Bounds on the magnetization curve of the spin-1/2 Heisenberg antiferromagnet on a bond-depleted simple cubic lattice, J = (3/4, 1, 1, 1/2)

Spins 1/2 sit on an infinite simple cubic lattice with 1/6 of its bonds removed. Its 3D cell has two sites (A, B), and A(1,0,0) is A shifted by (1,0,0) cells. Each cell's five bonds form four symmetry classes:
class 1, J₁ = 3/4: A–A(1,0,0) (making chains)
class 2, J₂ = 1: A–A(0,1,0) (making chains)
class 3, J₃ = 1: B–B(0,1,0) (making chains)
class 4, J₄ = 1/2: A–B, A–B(0,0,1) (making chains)
H = Σ J Sᵢ·Sⱼ − h Σ Sᶻᵢ counts each bond once, with ħ = 1. Bound the ground-state energy per site e at every h ≥ 0, and the field h* at which all spins become polarized.

Decimal bounds and ranges are rounded outwards (lower ends down, upper ends up). Gaps and the trial energy's size come from the rounded bounds.

Let c₁, c₂, c₃, c₄ be the mean of ⟨S·S⟩ over each class, and m that of ⟨Sᶻ⟩, which by site letter is m = (1/2)m(A) + (1/2)m(B). Then e = (3/8)c₁ + (1/2)c₂ + (1/2)c₃ + (1/2)c₄ − hm. A piece with total spin T has Tᶻ ≤ T, so any rising line under its levels, plotted against T, is an operator inequality in Tᶻ. Averaged over the piece's symmetry copies, it holds for these means in any state. S₁, S₂, … are a piece's spins as listed, and a sum of spins shares its letter with its quantum number.

The bond A–A(1,0,0) has levels −3/4, 1/4 at T = 0, 1, so c₁ ≥ max[−3/4, 2m(A) − 3/4].
The bond A–A(0,1,0) likewise gives c₂ ≥ max[−3/4, 2m(A) − 3/4].
The bond B–B(0,1,0) likewise gives c₃ ≥ max[−3/4, 2m(B) − 3/4].
The bond A–B likewise gives c₄ ≥ max[−3/4, m(A) + m(B) − 3/4].
(a) On the six-arm star {A, B, A(1,0,0), A(−1,0,0), A(0,1,0), A(0,−1,0), B(0,0,1)}, K = S₂+…+S₇ and T = S₁+K give S₁·K = (1/2)T(T+1) − (1/2)K(K+1) − 3/8. Its lowest level for each T is −1, −3/2, −2, 3/2 at T = 1/2, 3/2, 5/2, 7/2, and Tᶻ averages to 5m(A) + 2m(B). So
  2c₁ + 2c₂ + 2c₄ ≥ max[−2, (35/2)m(A) + 7m(B) − 43/4].
(b) On the three-arm star {B, A, B(0,1,0), B(0,−1,0)}, K = S₂+S₃+S₄ and T = S₁+K give S₁·K = (1/2)T(T+1) − (1/2)K(K+1) − 3/8. Its lowest level for each T is −3/4, −5/4, 3/4 at T = 0, 1, 2, and Tᶻ averages to m(A) + 3m(B). So
  2c₃ + c₄ ≥ max[−5/4, 2m(A) + 6m(B) − 13/4].
(c) On the square {A, A(1,1,0), A(1,0,0), A(0,1,0)} (opposite corners first), K = S₁+S₂, L = S₃+S₄ and T = K+L give K·L = (1/2)T(T+1) − (1/2)L(L+1) − (1/2)K(K+1). Its lowest level for each T is −2, −1, 1 at T = 0, 1, 2, and Tᶻ averages to 4m(A). So
  2c₁ + 2c₂ ≥ max[−2, 4m(A) − 2, 8m(A) − 3].
(d) On the two-arm star {A, B, B(0,0,1)}, K = S₂+S₃ and T = S₁+K give S₁·K = (1/2)T(T+1) − (1/2)K(K+1) − 3/8. Its lowest level for each T is −1, 1/2 at T = 1/2, 3/2, and Tᶻ averages to m(A) + 2m(B). So
  2c₄ ≥ max[−1, (3/2)m(A) + 3m(B) − 7/4].

Minimizing e under these, with c₁ ≤ 1/4, c₂ ≤ 1/4, c₃ ≤ 1/4, c₄ ≤ 1/4, |m(A)| ≤ 1/2 and |m(B)| ≤ 1/2, gives a broken line:
h | optimal c₁, c₂, c₃, c₄ | optimal m(A), m(B) | e ≥
0 to 2/3 | −1/4, −3/4, −5/8, 0 | 0, 1/16 | −25/32 − (1/32)h
2/3 to 3 | −1/4, −5/14, −3/7, −11/28 | 11/56, 9/56 | −153/224 − (5/28)h
3 to 7/2 | −1/4, −1/4, 0, −1/8 | 1/4, 3/8 | −9/32 − (5/16)h
7/2 to 17/4 | −1/4, −1/4, 1/4, 1/16 | 1/4, 1/2 | −1/16 − (3/8)h
above 17/4 | 1/4, 1/4, 1/4, 1/4 | 1/2, 1/2 | 15/32 − (1/2)h
As e is concave in h, and its slope is at least −1/2, only the corners need proof, each by a positive combination of the inequalities:
  h = 0: e = (1/8)c₂ + (1/4)(c₁ + c₂ + c₄) + (1/4)(2c₃ + c₄) + (1/8)(c₁ + c₂) ≥ −3/32 − 1/4 − 5/16 − 1/8 = −25/32
  h = 2/3: e = (1/8)(c₂ − 2m(A)) + (1/6)(c₃ − 2m(B)) + (1/3)(c₁ + c₂ + c₄) + (1/6)(2c₃ + c₄) + (1/24)(c₁ + c₂ − 2m(A)) ≥ −3/32 − 1/8 − 1/3 − 5/24 − 1/24 = −77/96
  h = 3: e = (1/8)(c₂ − 2m(A)) + (1/2)(c₃ − 2m(B)) + (1/2)(c₄ − m(A) − m(B)) + (3/8)(c₁ + c₂ − 2m(A)) ≥ −3/32 − 3/8 − 3/8 − 3/8 = −39/32
  h = 7/2: e = (3/16)(c₁ − 2m(A)) + (5/16)(c₂ − 2m(A)) + (1/2)(c₃ − 2m(B)) + (3/16)(c₁ + c₂ − 2m(A)) + (1/8)(4c₄ − 3m(A) − 6m(B)) ≥ −9/64 − 15/64 − 3/8 − 3/16 − 7/16 = −11/8
  h = 17/4: e = (3/8)(−m(B)) + (3/8)(c₁ − 2m(A)) + (1/2)(c₂ − 2m(A)) + (1/2)(c₃ − 2m(B)) + (1/8)(4c₄ − 3m(A) − 6m(B)) ≥ −3/16 − 9/32 − 3/8 − 3/8 − 7/16 = −53/32

Trial states give upper bounds. In the cone state the spins have azimuth 0° at A, 180° at B, advancing by 180°, 180° and 0° per cell along the axes, and one polar angle θ. So e ≤ −(15/32) sin²θ + (15/32) cos²θ − (1/2)h cos θ, which is least at cos θ = (4/15)h, up to 1.
State 1 has all spins up: c₁ = 1/4, c₂ = 1/4, c₃ = 1/4, c₄ = 1/4 and m = 1/2, so e ≤ 15/32 − (1/2)h.

The pieces are added one at a time below. Gaps are relative to 0.468, the size of the trial energy at h = 0. The last column is what the inequalities allow once e is at most the trial energy, before that is rounded.
h | e ≥ from bonds | with (a) | with (b) | with (c) | with (d) | e ≤ | gap | m over its saturated value
0 | −1.407 | −0.907 | −0.813 | −0.782 | −0.782 | −0.468 (cone) | 67% | ≤ 0.50
1 | −1.407 | −0.969 | −0.868 | −0.862 | −0.862 | −0.535 (cone) | 70% | ≤ 0.68
2 | −1.407 | −1.094 | −1.055 | −1.041 | −1.041 | −0.735 (cone) | 65% | ≤ 0.82
3 | −1.407 | −1.294 | −1.294 | −1.219 | −1.219 | −1.068 (cone) | 32% | 0.22 to 0.94
4 | −1.657 | −1.619 | −1.619 | −1.594 | −1.563 | −1.531 (state 1) | 6.8% | 0.62 to 1.00

Above h = 17/4 the lower bound equals the polarized state's energy, so h* ≤ 17/4. The cone is lower than that state up to h = 15/4. Small tilts εu, with u = 3, −1 on A, B and reversed with each step along the first or second axis, do better. As Σ(uᵢ − uⱼ)² is 36, 36, 4 and 32 by class, they change a cell's energy by ε²/2 times hΣSᵢuᵢ² − ΣJSᵢSⱼ(uᵢ − uⱼ)² = 5h − 83/4, which is negative for h < 83/20. So 4.150 ≤ h* ≤ 4.250.